Critical couplings of the finite-range well (1 − r⁶)², from Birman–Schwinger traces

In the continuum in three dimensions, H = −∇² − g v(r) (ħ = 1, mass ½), with v(r) = (1 − r⁶)² for r < 1 and v = 0 beyond. Bound states with ℓ = 3 appear at couplings g₁ < g₂ < …. Bound the first two from the sums Tₙ = Σⱼ gⱼ⁻ⁿ, then repeat for ℓ = 4 and for ℓ = 5.

Bounds are rounded outwards (lower ones down, upper ones up). Percentages come from the printed numbers.

At zero energy the radial function is r³f, with f″ + 8f′/r = −g v f and f(0) = 1. It joins 1/r⁴ at r = 1 when the Jost function D(g) = f(1) + f′(1)/7 vanishes. In f = Σ(−g)ⁿfₙ, with f₀ = 1, the step from v fₙ to fₙ₊₁ turns r^p into r^(p+2)/((p + 2)(p + 9)). With D = Σ(−g)ⁿdₙ, so that dₙ₊₁ = ∫₀¹ r v fₙ dr/7:

v f₀ = 1 − 2r⁶ + r¹²
f₁ = r²/18 − r⁸/60 + r¹⁴/294
d₁ = 1/14 − 1/28 + 1/98 = 9/196 ≈ 0.04591837
v f₁ = r²/18 − 23r⁸/180 + 407r¹⁴/4410 − 23r²⁰/980 + r²⁶/294
f₂ = r⁴/792 − 23r¹⁰/30600 + 407r¹⁶/1622880 − 23r²²/625240 + r²⁸/288120
d₂ = 1/504 − 23/12600 + 407/493920 − 23/150920 + 1/57624 = 17911/21128800 ≈ 0.0008477055
d₃ ≈ 8.714734×10⁻⁶, d₄ ≈ 5.765734×10⁻⁸, d₅ ≈ 2.671509×10⁻¹⁰, d₆ ≈ 9.170302×10⁻¹³

Decimals are shown rounded, and later steps use unrounded values. D is the determinant Π(1 − g/gⱼ) of a positive kernel, so T₁ = d₁, T₂ = d₁T₁ − 2d₂, and so on by Newton's identities:

T₂ = 81/38416 − 17911/10564400 = 1091/2641100 ≈ 0.00041308546
T₃ = 9819/517655600 − 161199/4141244800 + 1227668349/46957574787200 ≈ 6.1871597×10⁻⁶
T₄ ≈ 2.84104274×10⁻⁷ − 3.50174814×10⁻⁷ + 4.00166366×10⁻⁷ − 2.30629362×10⁻⁷ ≈ 1.0346646×10⁻⁷
T₅ ≈ 1.7942750×10⁻⁹, T₆ ≈ 3.1548083×10⁻¹¹

Positivity means Tₙ^(−1/n) < g₁ < Tₙ₋₁/Tₙ. By Bonferroni's inequalities, the first zero of D cut off at order n is a lower bound for odd n and an upper one for even n. A validated node count gives 56.3243 < g₁ < 56.3244, and brackets give each printed bound's relative error, from the middle of that interval.

n | Tₙ^(−1/n) | Tₙ₋₁/Tₙ | zero at order n
1 | 21.7 (61%) | none | 21.7 (61%)
2 | 49.2 (13%) | 111.2 (97%) | none
3 | 54.4 (3.4%) | 66.8 (19%) | 38.0 (33%)
4 | 55.75 (1.0%) | 59.8 (6.2%) | none
5 | 56.13 (0.35%) | 57.7 (2.4%) | 51.8 (8.0%)
6 | 56.256 (0.12%) | 56.88 (0.99%) | 58.1 (3.2%)

Four traces also define a 2×2 Ritz problem, (T₁ − gT₂)(T₃ − gT₄) = (T₂ − gT₃)², or g² − 492.2442g + 25443.10 = 0. Its roots G₁ ≈ 58.684 and G₂ ≈ 433.56 give g₁ ≤ 58.7, 1.5 times closer than T₃/T₄, and g₂ ≤ 434. Taking G₂⁻⁴ ≈ 2.83×10⁻¹¹ out of T₄ raises that trace's bound from 55.7570 to g₁ ≥ 55.7609, which removes 0.69% of its error. Taking G₁⁻³ ≈ 4.9481×10⁻⁶ out of T₃ gives g₂ ≥ 93, which is 28% below the node count's g₂ ≈ 128.70.

For ℓ = 4, the divisor is (p + 2)(p + 11) and D = f(1) + f′(1)/9:
v f₀ = 1 − 2r⁶ + r¹²
f₁ = r²/22 − r⁸/68 + r¹⁴/322
d₁ = 1/18 − 1/36 + 1/126 = 1/28 ≈ 0.03571429
v f₁ = r²/22 − 79r⁸/748 + 4695r¹⁴/60214 − 229r²⁰/10948 + r²⁶/322
f₂ = r⁴/1144 − 79r¹⁰/142120 + 939r¹⁶/4817120 − 229r²²/7466536 + r²⁸/333592
d₂ = 1/792 − 79/67320 + 1565/2890272 − 229/2167704 + 1/81144 = 1647/3065440 ≈ 0.0005372801
d₃ ≈ 4.649407×10⁻⁶, d₄ ≈ 2.651634×10⁻⁸
T₂ = 1/784 − 1647/1532720 = 11/54740 ≈ 0.0002009499
T₃ = 11/1532720 − 1647/85832320 + 167894021653/12036949029705600 ≈ 1.936428×10⁻⁶
T₄ ≈ 6.9158157×10⁻⁸ − 1.07966413×10⁻⁷ + 1.66050246×10⁻⁷ − 1.06065379×10⁻⁷ ≈ 2.117661×10⁻⁸
Then g² − 726.1102g + 56907.61 = 0, so 82.9 ≤ g₁ ≤ 89.4 and, from T₃, 123 ≤ g₂ ≤ 637.

For ℓ = 5, the divisor is (p + 2)(p + 13) and D = f(1) + f′(1)/11:
v f₀ = 1 − 2r⁶ + r¹²
f₁ = r²/26 − r⁸/76 + r¹⁴/350
d₁ = 1/22 − 1/44 + 1/154 = 9/308 ≈ 0.02922078
v f₁ = r²/26 − 89r⁸/988 + 5847r¹⁴/86450 − 251r²⁰/13300 + r²⁶/350
f₂ = r⁴/1560 − 89r¹⁰/207480 + 1949r¹⁶/12448800 − 251r²²/9655800 + r²⁸/382200
d₂ = 1/1144 − 89/108680 + 5847/15215200 − 251/3218600 + 1/107800 = 434403/1171570400 ≈ 0.0003707869
d₃ ≈ 2.768775×10⁻⁶, d₄ ≈ 1.386802×10⁻⁸
T₂ = 81/94864 − 434403/585785200 = 2349/20920900 ≈ 0.0001122801
T₃ = 21141/6443637200 − 3909627/360843683200 + 16185341/1948555889280 = 167/221910975 ≈ 7.525540×10⁻⁷
T₄ ≈ 2.19902154×10⁻⁸ − 4.16319812×10⁻⁸ + 8.09057755×10⁻⁸ − 5.54720771×10⁻⁸ ≈ 5.791933×10⁻⁹
Then g² − 1009.133g + 111732.5 = 0, so 114.6 ≤ g₁ ≤ 126.7 and, from T₃, 156 ≤ g₂ ≤ 883.

In these two cases node counts give g₁ ≈ 84.299 and 117.46, and g₂ ≈ 170.75 and 217.94, so g₂/g₁ goes from 2.28 to 2.03 and 1.86. Bargmann's 1/T₁ now falls short of g₁ by 67% and 71%, and T₂^(−1/2) by 16% and 20%. These intervals don't order the second ℓ = 3 level and the first ℓ = 5 level, which the node count puts at g ≈ 128.70 and 117.46.